Stability against breakup of charges (−1, −1, −1, +3, −1) of masses (10, 10, 1.5, 1, 1) in a plane

Five point charges move in a continuous plane, with H = Σ pᵢ²/2mᵢ + Σᵢ<ⱼ qᵢqⱼ/rᵢⱼ and ħ = 1. Particles 1 to 5 have charges −1, −1, −1, +3, −1 and masses 10, 10, 1.5, 1, 1. E is the bottom of the spectrum, at zero total momentum, with identical particles symmetric in space. Labels such as 14 name groups of particles. Is there a bound state, and by how much?

All bounds are rounded outwards (lower ones down, upper ones up). Percentages come from the printed numbers and, except the first trial function's, are rounded down.

By the HVZ theorem the continuum starts at the lowest breakup into two fragments. A trial energy proves binding only against lower bounds on those. A fragment with no attraction counts as 0, and a pair with attraction −g/r and ν = 1/mᵢ + 1/mⱼ has −2g²/ν. Triples are bounded below by a verified local energy (Barta) or by their pairs, and quadruples by a splitting into triples. Upper bounds come from Gaussians or from their own breakups. Rounded outwards:
14, 24: g = 3, ν = 1.1, energy [−16.364, −16.363]
34: g = 3, ν = 5/3, energy −10.8
45: g = 3, ν = 2, energy −9
124: [−31.805, −31.672], at least 93% below its pair 14
134, 234: [−24.407, −24.334], at least 48% below its pair 14
145, 245: [−22.599, −22.520], at least 37% below its pair 14
345: [−16.861, −16.814], at least 55% below its pair 34
1234: [−37.192, −34.892]
1245: [−35.484, −33.875]
1345, 2345: [−28.248, −27.063]

The breakups, up to symmetry, are:
fragments | their charges | energy
1234 + 5 | 0, −1 | [−37.192, −34.892]
1245 + 3 | 0, −1 | [−35.484, −33.875]
124 + 35 | +1, −2 | [−31.805, −31.672]
1345 + 2 | 0, −1 | [−28.248, −27.063]
134 + 25 | +1, −2 | [−24.407, −24.334]
145 + 23 | +1, −2 | [−22.599, −22.520]
345 + 12 | +1, −2 | [−16.861, −16.814]
135 + 24 | −3, +2 | [−16.364, −16.363]
125 + 34 | −3, +2 | −10.8
123 + 45 | −3, +2 | −9
1235 + 4 | −4, +3 | 0
The threshold is in [−37.192, −34.892].

A first trial function is exp(−Σ aᵢⱼrᵢⱼ²), with a₁₄ = a₂₄ = 8.9, a₃₄ = 0.91, a₄₅ = 0.024 and the rest zero. Its kinetic energy is Σaν ≈ (2 × 8.9 × 1.1 + 0.91 × 5/3 + 0.024 × 2) ≈ 21.1. Each ⟨1/r⟩ is √(2π/Ω), where Ω is the pair's resistance in a network of conductances aᵢⱼ: Ω₁₂ = 0.2247, Ω₁₃ = Ω₂₃ = 1.211, Ω₁₄ = Ω₂₄ = 0.1124, Ω₁₅ = Ω₂₅ = 41.78, Ω₃₄ = 1.099, Ω₃₅ = 42.77, Ω₄₅ = 41.67. The potential energy is 5.288 + 2 × 2.278 − 6 × 7.477 + 2 × 0.3878 − 3 × 2.391 + 0.3833 − 3 × 0.3883 ≈ −42.2. The total, about −21.1, is 43% short of −37.192.

Sums of such Gaussians, symmetrized and with every aᵢⱼ locally optimized as a random search adds terms, under a growing cap on their widths, give in ball arithmetic the upper bounds U. Margins are relative, and rounded down.
Gaussians | U | margin below −37.192 | below −34.892 (no proof) | seconds
1 | −28.2 | −24.2% | −19.2% | 0.09
4 | −33.6 | −9.66% | −3.71% | 0.3
12 | −34.6 | −6.97% | −0.837% | 0.8
35 | −34.870 | −6.25% | −0.0631% | 1.8
100 | −34.975 | −5.97% | 0.237% | 4.7
300 | −34.994 | −5.91% | 0.292% | 24

The best U is 0.10 below the fragments' own upper bound, but two upper bounds prove nothing. Binding stays unproved until 1234 + 5 and 1245 + 3 can be shown to lie above −34.994. A separate splitting of H into triples gives E ≥ −39.51, so the binding energy is at most 4.62.

In the last trial state (⟨1/r⟩ is rounded so as to raise the energy, and ⟨r⟩ is uncertified):
pairs | qᵢqⱼ | ⟨1/r⟩ | ⟨r⟩ | ⟨r⟩ of the pair alone
12 | +1 | 8.5163 | 0.173 | –
13, 23 | +1 | 4.1988 | 0.417 | –
14, 24 | −3 | 11.753 | 0.162 | 0.183
15, 25 | +1 | 1.6777 | 1.39 | –
34 | −3 | 5.1275 | 0.407 | 0.278
35 | +1 | 1.2539 | 1.51 | –
45 | −3 | 1.8702 | 1.39 | 0.333